Contact forces on a line: energy bounds for ABCD with masses 1 : 4 : 2 : 1

Particles on a continuous line, at zero total momentum, have H = Σpᵢ²/2mᵢ − Σgᵢⱼ δ(xᵢ − xⱼ), with ħ = 1, masses m_A = 1, m_B = 4, m_C = 2 and m_D = 1, and couplings g_AB = 1, g_AC = 2, g_AD = 2, g_BC = 1, g_BD = 4 and g_CD = −1. Bound the bottom E of the spectrum of ABCD, and test its stability.

Bounds given as decimals are rounded outwards (lower ones down, upper ones up), and decimal values of ε down. Percentages come from the printed numbers.

Pairs. If the kinetic energy is shared out as Σaᵢⱼpᵢⱼ², with pᵢⱼ conjugate to xᵢ − xⱼ, each attractive pair contributes at least −g²/4a. With μ the reduced mass, the naive a = 1/(6μ) drops the pairs' overall motion, and Hall and Post's a = (mᵢ + mⱼ)/(2μΣm) does not. Their optimized version also mixes spectators' momenta into each pᵢⱼ (particles are numbered alphabetically). Percentages are gaps to the best upper bound, relative to its size.
The attractive pairs AB, AC, AD, BC and BD get a = (5/24, 1/4, 1/3, 1/8, 5/24) and E ≥ −6/5 − 4 − 3 − 2 − 96/5 = −147/5 (164%), or a = (25/64, 9/32, 1/4, 9/32, 25/64) and E ≥ −16/25 − 32/9 − 4 − 8/9 − 256/25 ≥ −19.33 (74%). With p₁₂ = (p₁ − p₂)/2 − (9/58)p₃ − (61/174)p₄, p₁₃ = (p₁ − p₃)/2 − (1/74)p₂ + (2/111)p₄, p₁₄ = (p₁ − p₄)/2 − (43/210)p₂ − (1/105)p₃, p₂₃ = (p₂ − p₃)/2 + (1/7)p₁ + (65/168)p₄ and p₂₄ = (p₂ − p₄)/2 + (9/44)p₁ + (25/88)p₃, the shares can be a = (0.2075, 0.4603, 0.4436, 0.1969, 0.5785), rounded down, and E ≥ −13.82 (24%).

Orderings. Cut space into the orderings of the particles, and split each contact's g into shares y and y′ for the two orderings that meet there. In one ordering, give the particles numbers u that step up by y from left to right. Completing the squares |∂ᵢΨ + 2mᵢuᵢΨ|², with Σmu shifted to 0, absorbs those shares and leaves the energy ε = −2[Σmu² − (Σmu)²/Σm], so E ≥ min ε. One choice is y = g/2. Another is Barta's, 2mᵢuᵢ = −∂ᵢ ln ψ for ψ = exp(−Σκᵢⱼ|xᵢ − xⱼ|) with κ = μg, and then ε is ψ's local energy. Mirror images are counted together.
Here κ = 4/5 (AB), 4/3 (AC), 1 (AD), 4/3 (BC), 16/5 (BD) and −2/3 (CD).
ordering | ε for y = g/2 | 2mu from ψ | its ε
ABCD | −23/16 | −47/15, −56/15, 10/3, 53/15 | −15.68
ABDC | −199/16 | −47/15, −56/15, 73/15, 2 | −1462/75
ACBD | −215/16 | −47/15, 2/3, −16/15, 53/15 | −11.41
ACDB | −247/16 | −47/15, 2/3, −43/15, 16/3 | −12.69
ADBC | −23 | −47/15, −23/15, 8/3, 2 | −598/75
ADCB | −2 | −47/15, −23/15, −2/3, 16/3 | −9.76
BACD | −103/16 | −16/3, −23/15, 10/3, 53/15 | −13.76
BADC | −5 | −16/3, −23/15, 73/15, 2 | −1318/75
BCAD | −47/4 | −16/3, 2/3, 17/15, 53/15 | −10.56
BDAC | −191/4 | −16/3, 43/15, 7/15, 2 | −658/75
CABD | −271/16 | −2, −7/15, −16/15, 53/15 | −562/75
CBAD | −23/4 | −2, −8/3, 17/15, 53/15 | −658/75
Halving is limited by BDAC, where u = (0, 2, 3, 4) and E ≥ −2[45 − 13²/8] = −191/4 (329%). Barta's choice is limited by ABDC, and gives E ≥ −1462/75 (75%).

Best shares. Maximizing min ε, with y + y′ ≥ g at each contact, is a convex problem, whose solution is rounded here. The last column compares its multipliers with the orderings' probabilities in the best one-term trial state, each rounded so that they add up to 1.
ordering | y | ε | probability
ABCD | 0.94, 1.2, 0.61 | −11.41 | 0.057 / 0.057
ABDC | 0.85, 2.25, −1.61 | −11.42 | 0.133 / 0.093
ACBD | 1.54, −0.2, 1.99 | −11.40 | 0.128 / 0.121
ACDB | 1.66, −1.6, 2.01 | −11.32 | 0.096 / 0.083
ADBC | 0.34, 1.75, 0.05 | −11.38 | 0.115 / 0.117
ADCB | 0.85, 0.6, 0.95 | −11.38 | 0.041 / 0.049
BACD | 0.06, 1.41, 0.69 | −11.33 | 0.030 / 0.031
BADC | 0.15, 2.42, −1.69 | −11.34 | 0.070 / 0.051
BCAD | 0.78, 0.59, 1.15 | −11.47 | 0.037 / 0.039
BDAC | 1.82, −0.42, 0.34 | −11.44 | 0.079 / 0.109
CABD | 0.46, 0.22, 2.18 | −11.37 | 0.125 / 0.157
CBAD | 0.22, 0.78, 1.66 | −11.39 | 0.089 / 0.093
So E ≥ −11.47, and with six decimals in y, E ≥ −11.39 (2.2%, 0.09 s).

Upper bounds. The state exp(−Σ c × gap between neighbours) is continuous if each rate c depends only on the two groups that the gap separates, and an ordering then has weight Π1/c, as does its mirror image.
Barta's ψ has c = 47/15 (A|BCD), 16/3 (B|ACD), 2 (C|ABD), 53/15 (D|ABC), 103/15 (AB|CD), 37/15 (AC|BD) and 14/3 (AD|BC), and the weighted mean of its unrounded ε gives E ≤ −10.82. Rates (3, 5.5, 2.3, 3.8, 6.4, 3, 5.1) give −11.04, and a sum of six such terms gives −11.14 (4.5 s).

Result. The same method bounds the fragments, whose energies are the break-up thresholds. For the whole cluster, −11.39 ≤ E ≤ −11.14. The thresholds obey E(ABD) ≥ −9.17, E(BD) + E(AC) ≥ −7.74, E(BCD) ≥ −6.49 and E(ABC) ≥ −3.17, and the rest are no lower than the last, so ABCD is stable by at least 1.9.